H₄³⁺ as a square, lowest π state: a lower bound from the local energy of a combination of Slater functions

An electron moves around these fixed nuclei, with positions (x, y, z) in bohr:
  1: charge 1 at (2, 2, 0)
  2: charge 1 at (−2, 2, 0)
  3: charge 1 at (−2, −2, 0)
  4: charge 1 at (2, −2, 0)
E is the lowest level that is odd in z. In atomic units, without the constant repulsion between the nuclei, H = −∇²/2 + V, where V is the sum over the nuclei of −(charge)/(distance from the nucleus). The lowest such state is χ = z times a positive function, as it has no nodes beyond those that its symmetry forces. Since ∇²χ = 0, ∇²(χf) = χΔf, where Δf = ∇²f + 2∇χ·∇f/χ.
A variational calculation with many Gaussians gives E ≈ −0.8013 (computed). The task is to prove a lower bound without a basis set.

Terms that are alike share a coefficient, and are written as sums:
  Σ is over all the nuclei
  Σ_K is over the pairs (1, 2), (1, 4), (2, 3) and (3, 4), 4.0 apart
  Σ_L is over the pairs (1, 3) and (2, 4), 5.7 apart
  Σ_T is over the triples (1, 2, 3), (1, 4, 3), (2, 1, 4) and (2, 3, 4)
Inside a sum, a, b and d are the electron's distances from the first, second and third nucleus. So |∇a| = 1 and Δa = 4/a, and c = ∇a·∇b is the cosine of the angle between the directions to the two nuclei. Also r² = x² + y² + z².

For a positive function P, which may have cusps but no kink across a surface, the local energy of φ = χP is
  W = Hφ/φ = V − ΔP/(2P).
For any state ψ of this symmetry, integration by parts gives ⟨ψ|H − W|ψ⟩ = ∫|∇ψ − ψ∇φ/φ|²/2 ≥ 0, so E ≥ inf W (Barta's inequality). If P is a linear combination of fixed functions, W ≥ a given bound is one linear constraint on the coefficients for each point, so the best bound comes from linear programs, and needs no integrals. Only a few constraints are active. Adding a multiple of f to P changes W at the rate ((V − W)f − Δf/2)/P. The sum of these rates, weighted by the active constraints' Lagrange multipliers, is the rate at which the best bound starts to change, so it gives the coefficient's sign. The exception is an f that outgrows P far away, as a negative coefficient would then make P negative. Limits are for ε → 0⁺. Where W diverges, the constraint is that its leading coefficient is not negative, and the rates are those of that coefficient. The rates use the printed coefficients. Multipliers and optimized values are only computed. The multipliers add up to 1, apart from those where W diverges, and negligible ones are left out. “Proved” means that P > 0 and W ≥ the bound were verified for all configurations by interval arithmetic on boxes, with 1/r as a coordinate far away, and with each pole bounded through its coefficient. Proved bounds are rounded down, and the gaps and their percentages come from the bounds and E as printed.

Far away, W tends to −k²/2 if P falls off as exp(−kr), so the bound can only approach E if k ≤ √(−2E) ≈ 1.27. Start with equal orbitals on all the nuclei, P = Σ(exp(−1.1a)). At a nucleus, W has a pole with coefficient 2.2/P minus the charge. For one nucleus of each kind:
  nucleus 1: P ≈ 1.027, coefficient 1.142
No pole is negative, and E ≥ −1.25 is proved, which leaves a gap of 0.45 to the computed E. W is lowest at (0, 0, 0), 2.8 from nuclei 1, 2, 3 and 4, which is constraint (1).

Each new term comes from a scan of simple ones, with exponents and constants sized from the variational calculation. Every candidate in turn is added, with all the coefficients roughly optimized, and is set aside if that fails or makes them very large. One of the rest is picked by how close its bound comes to the computed E, with a penalty for a long formula. The other candidates shown are sampled afterwards, favouring those that gain, but leaving out any that beat it or nearly tie. Pairs of the candidates shown are tried too, though some may be skipped. A pair is kept only if it looks clearly better than those tried that include the term picked and have no tiny coefficient. The search also tries dropping a term that it added earlier. These tries are reported only when they are adopted.

Round 1. About 45 candidates are tried for a term βf, including these:
  f = r² exp(−1.1√(10 + r²)), Δf = (10 + 1.21r⁴/(10 + r²) + 1.1r⁴/((10 + r²)√(10 + r²)) − 9.9r²/√(10 + r²)) exp(−1.1√(10 + r²)). It outgrows P far away, so β ≥ 0.
  f = Σ_T(exp(−0.37a − 0.37b − 0.37d)).
  f = Σ_K((a + b) exp(−0.55a − 0.55b)), Δf = Σ_K((4/a − 2.2(a + b)/a + 4/b − 2.2(a + b)/b − 2.2(1 + c) + 0.605(1 + c)(a + b)) exp(−0.55a − 0.55b)). It outgrows P far away, so β ≥ 0.
  f = Σ_K(ab exp(−a − b)), Δf = Σ_K((4a/b + 4b/a − 6a − 6b + 2c + 2ab − 2ac − 2bc + 2abc) exp(−a − b)).
  f = Σ_L(exp(−a − b)), Δf = Σ_L((−4/a − 4/b + 2 + 2c) exp(−a − b)).
  f = Σ_L((a − b) exp(−1.1a) + (b − a) exp(−1.1b)), Δf = Σ_L((4/a − 4.4(a − b)/a − 4/b + 2.2(c − 1) + 1.21(a − b)) exp(−1.1a) + (−4/a + 4/b − 4.4(b − a)/b + 2.2(c − 1) + 1.21(b − a)) exp(−1.1b)).
  f = Σ_K((a² − b²) exp(−2a) + (b² − a²) exp(−2b)), Δf = Σ_K((−16a + 8b²/a + 4a² − 4b² + 8bc) exp(−2a) + (8a²/b − 16b − 4a² + 8ac + 4b²) exp(−2b)).
With all the coefficients optimized again:
  f | rate at (1) | best β | bound
  r² exp(−1.1√(10 + r²)) | −0.87 | no gain (meaning under about 1% of what is left to gain)
  Σ_T(exp(−0.37a − 0.37b − 0.37d)) | 0.53 | 17 | −0.833
  Σ_K((a + b) exp(−0.55a − 0.55b)) | 1.4 | 2.1 | −1.014
  Σ_K(ab exp(−a − b)) | 0.28 | 1.3 | −1.046
  Σ_L(exp(−a − b)) | 0.049 | 19 | −1.045
  Σ_L((a − b) exp(−1.1a) + (b − a) exp(−1.1b)) | 2.2 | 0.13 | −0.951
  Σ_K((a² − b²) exp(−2a) + (b² − a²) exp(−2b)) | 1.8 | 0.012 | −1.220
Keep Σ_T(exp(−0.37a − 0.37b − 0.37d)), so that P = Σ(exp(−1.1a)) + β Σ_T(exp(−0.37a − 0.37b − 0.37d)).
With β = 17, E ≥ −0.833 is proved, which leaves a gap of 0.032.
At the optimum, the active constraint is:
  (1) (0.4, 4.3, 0), 2.8 from nucleus 1: multiplier 1

Round 2. About 40 candidates are tried for a term γf, including these:
  f = Σ_L(exp(−1.1a − 0.55b) + exp(−0.55a − 1.1b)), Δf = Σ_L((−4.4/a − 2.2/b + 0.3025(5 + 4c)) exp(−1.1a − 0.55b) + (−2.2/a − 4.4/b + 0.3025(5 + 4c)) exp(−0.55a − 1.1b)).
  f = exp(−2√(10 + r²)), Δf = (4r²/(10 + r²) + 2r²/((10 + r²)√(10 + r²)) − 10/√(10 + r²)) exp(−2√(10 + r²)).
  f = Σ_L(exp(−0.55a − 0.55b)/(a + b)), Δf = Σ_L((−2.2/(a(a + b)) − 2.2/(b(a + b)) + 0.605(1 + c)/(a + b) − 4/(a(a + b)²) − 4/(b(a + b)²) + 2.2(1 + c)/(a + b)² + 4(1 + c)/(a + b)³) exp(−0.55a − 0.55b)).
  f = Σ_L((a + b) exp(−0.55a − 0.55b)), Δf = Σ_L((4/a − 2.2(a + b)/a + 4/b − 2.2(a + b)/b − 2.2(1 + c) + 0.605(1 + c)(a + b)) exp(−0.55a − 0.55b)). It outgrows P far away, so γ ≥ 0.
With all the coefficients optimized again:
  f | rate at (1) | best γ | bound
  Σ_L(exp(−1.1a − 0.55b) + exp(−0.55a − 1.1b)) | −0.0015 | −6.3 | −0.819
  exp(−2√(10 + r²)) | −0.000030 | −180 | −0.828
  Σ_L(exp(−0.55a − 0.55b)/(a + b)) | −0.00037 | −48 | −0.816
  Σ_L((a + b) exp(−0.55a − 0.55b)) | 0.0029 | 0.28 | −0.832
Keep Σ_L(exp(−0.55a − 0.55b)/(a + b)), so that P = Σ(exp(−1.1a)) + β Σ_T(exp(−0.37a − 0.37b − 0.37d)) + γ Σ_L(exp(−0.55a − 0.55b)/(a + b)).
With γ = −48 and β = 19.5, E ≥ −0.8165 is proved, which leaves a gap of 0.015.
At the optimum, the active constraints are:
  (1) (0.8, 4.4, 0), 2.7 from nucleus 1: multiplier 0.86
  (2) (0, 0, 0), 2.8 from nuclei 1, 2, 3 and 4: multiplier 0.14

Round 3. So far k = 1.1. Try other values in P = Σ(exp(−ka)) + β Σ_T(exp(−ka/3 − kb/3 − kd/3)) + γ Σ_L(exp(−0.5ka − 0.5kb)/(a + b)), with k/3 rounded up to two digits, optimizing the coefficients for each:
  k = 0.91: −0.8685
  k = 1: −0.8276
  k = 1.2: −0.8516
  k = 1.1: −0.8161
So k stays at 1.1.

Round 4. About 40 candidates are tried for a term δf, including these:
  f = r² exp(−1.1√(20 + r²)), Δf = (10 + 1.21r⁴/(20 + r²) + 1.1r⁴/((20 + r²)√(20 + r²)) − 9.9r²/√(20 + r²)) exp(−1.1√(20 + r²)). It outgrows P far away, so δ ≥ 0.
  f = Σ_L((a + b)² exp(−0.55a − 0.55b)), Δf = Σ_L((8(a + b)/a − 2.2(a + b)²/a + 8(a + b)/b − 2.2(a + b)²/b + 4(1 + c) − 4.4(1 + c)(a + b) + 0.605(1 + c)(a + b)²) exp(−0.55a − 0.55b)). It outgrows P far away, so δ ≥ 0.
  f = Σ_K(b² exp(−1.1a) + a² exp(−1.1b)), Δf = Σ_K((10 − 4.4b²/a + 1.21b² − 4.4bc) exp(−1.1a) + (10 − 4.4a²/b + 1.21a² − 4.4ac) exp(−1.1b)). It outgrows P far away, so δ ≥ 0.
  f = Σ_K((a + b) exp(−0.55a − 0.55b)). It outgrows P far away, so δ ≥ 0.
With all the coefficients optimized again:
  f | rates at (1), (2) | weighted sum | best δ | bound
  r² exp(−1.1√(20 + r²)) | 0.0028, −0.013 | 0.00059 | no gain
  Σ_L((a + b)² exp(−0.55a − 0.55b)) | 0.094, −0.33 | 0.035 | 0.010 | −0.8159
  Σ_K(b² exp(−1.1a) + a² exp(−1.1b)) | 1.2, −1.1 | 0.88 | 0.0065 | −0.8142
  Σ_K((a + b) exp(−0.55a − 0.55b)) | 0.085, −0.064 | 0.064 | 0.11 | −0.8117
Keep Σ_K((a + b) exp(−0.55a − 0.55b)), so that P = Σ(exp(−1.1a)) + β Σ_T(exp(−0.37a − 0.37b − 0.37d)) + γ Σ_L(exp(−0.55a − 0.55b)/(a + b)) + δ Σ_K((a + b) exp(−0.55a − 0.55b)).
With δ = 0.1, γ = −30 and β = 15, E ≥ −0.812 is proved, which leaves a gap of 0.011.
At the optimum, the active constraints are:
  (1) (1.7, 1.7, 2.1), 2.1 from nucleus 1: multiplier 0.92
  (2) (0, 0, 0), 2.8 from nuclei 1, 2, 3 and 4: multiplier 0.08

Round 5. About 40 candidates are tried for a term ηf, including these:
  f = Σ_L((a + b)² exp(−0.55a − 0.55b)). It outgrows P far away, so η ≥ 0.
  f = Σ_L(b² exp(−1.1a) + a² exp(−1.1b)), Δf = Σ_L((10 − 4.4b²/a + 1.21b² − 4.4bc) exp(−1.1a) + (10 − 4.4a²/b + 1.21a² − 4.4ac) exp(−1.1b)). It outgrows P far away, so η ≥ 0.
  f = Σ(a exp(−3a)), Δf = Σ((4/a − 18 + 9a) exp(−3a)).
  f = Σ_K((a² − b²) exp(−2a) + (b² − a²) exp(−2b)).
  f = Σ_K(ab exp(−0.55a − 0.55b)), Δf = Σ_K((4a/b + 4b/a − 1.1a(3 + c) − 1.1b(3 + c) + 2c + 0.605ab(1 + c)) exp(−0.55a − 0.55b)). It outgrows P far away, so η ≥ 0.
  f = Σ(exp(−1.1a)/(10 + a)), Δf = Σ((−4.4/(a(10 + a)) + 1.21/(10 + a) − 4/(a(10 + a)²) + 2.2/(10 + a)² + 2/(10 + a)³) exp(−1.1a)).
  f = Σ_L(exp(−a − b)).
The rates are left out, because not all their weighted sums are reliable.
With all the coefficients optimized again:
  f | best η | bound
  Σ_L((a + b)² exp(−0.55a − 0.55b)) | no gain
  Σ_L(b² exp(−1.1a) + a² exp(−1.1b)) | no gain
  Σ(a exp(−3a)) | −0.55 | −0.8095
  Σ_K((a² − b²) exp(−2a) + (b² − a²) exp(−2b)) | 0.0062 | −0.8099
  Σ_K(ab exp(−0.55a − 0.55b)) | no gain
  Σ(exp(−1.1a)/(10 + a)) | −6.6 | −0.8092
  Σ_L(exp(−a − b)) | −14 | −0.8114
Keep Σ(exp(−1.1a)/(10 + a)), so that P = Σ(exp(−1.1a)) + β Σ_T(exp(−0.37a − 0.37b − 0.37d)) + γ Σ_L(exp(−0.55a − 0.55b)/(a + b)) + δ Σ_K((a + b) exp(−0.55a − 0.55b)) + η Σ(exp(−1.1a)/(10 + a)).
With η = −6.6, δ = 0.022, γ = −10.9 and β = 5.74, E ≥ −0.8093 is proved, which leaves a gap of 0.0080.

In all, P = Σ(exp(−1.1a)) + 5.74 Σ_T(exp(−0.37a − 0.37b − 0.37d)) − 10.9 Σ_L(exp(−0.55a − 0.55b)/(a + b)) + 0.022 Σ_K((a + b) exp(−0.55a − 0.55b)) − 6.6 Σ(exp(−1.1a)/(10 + a))
gives E ≥ −0.8093. The gap is 1.0% of the binding energy, −E.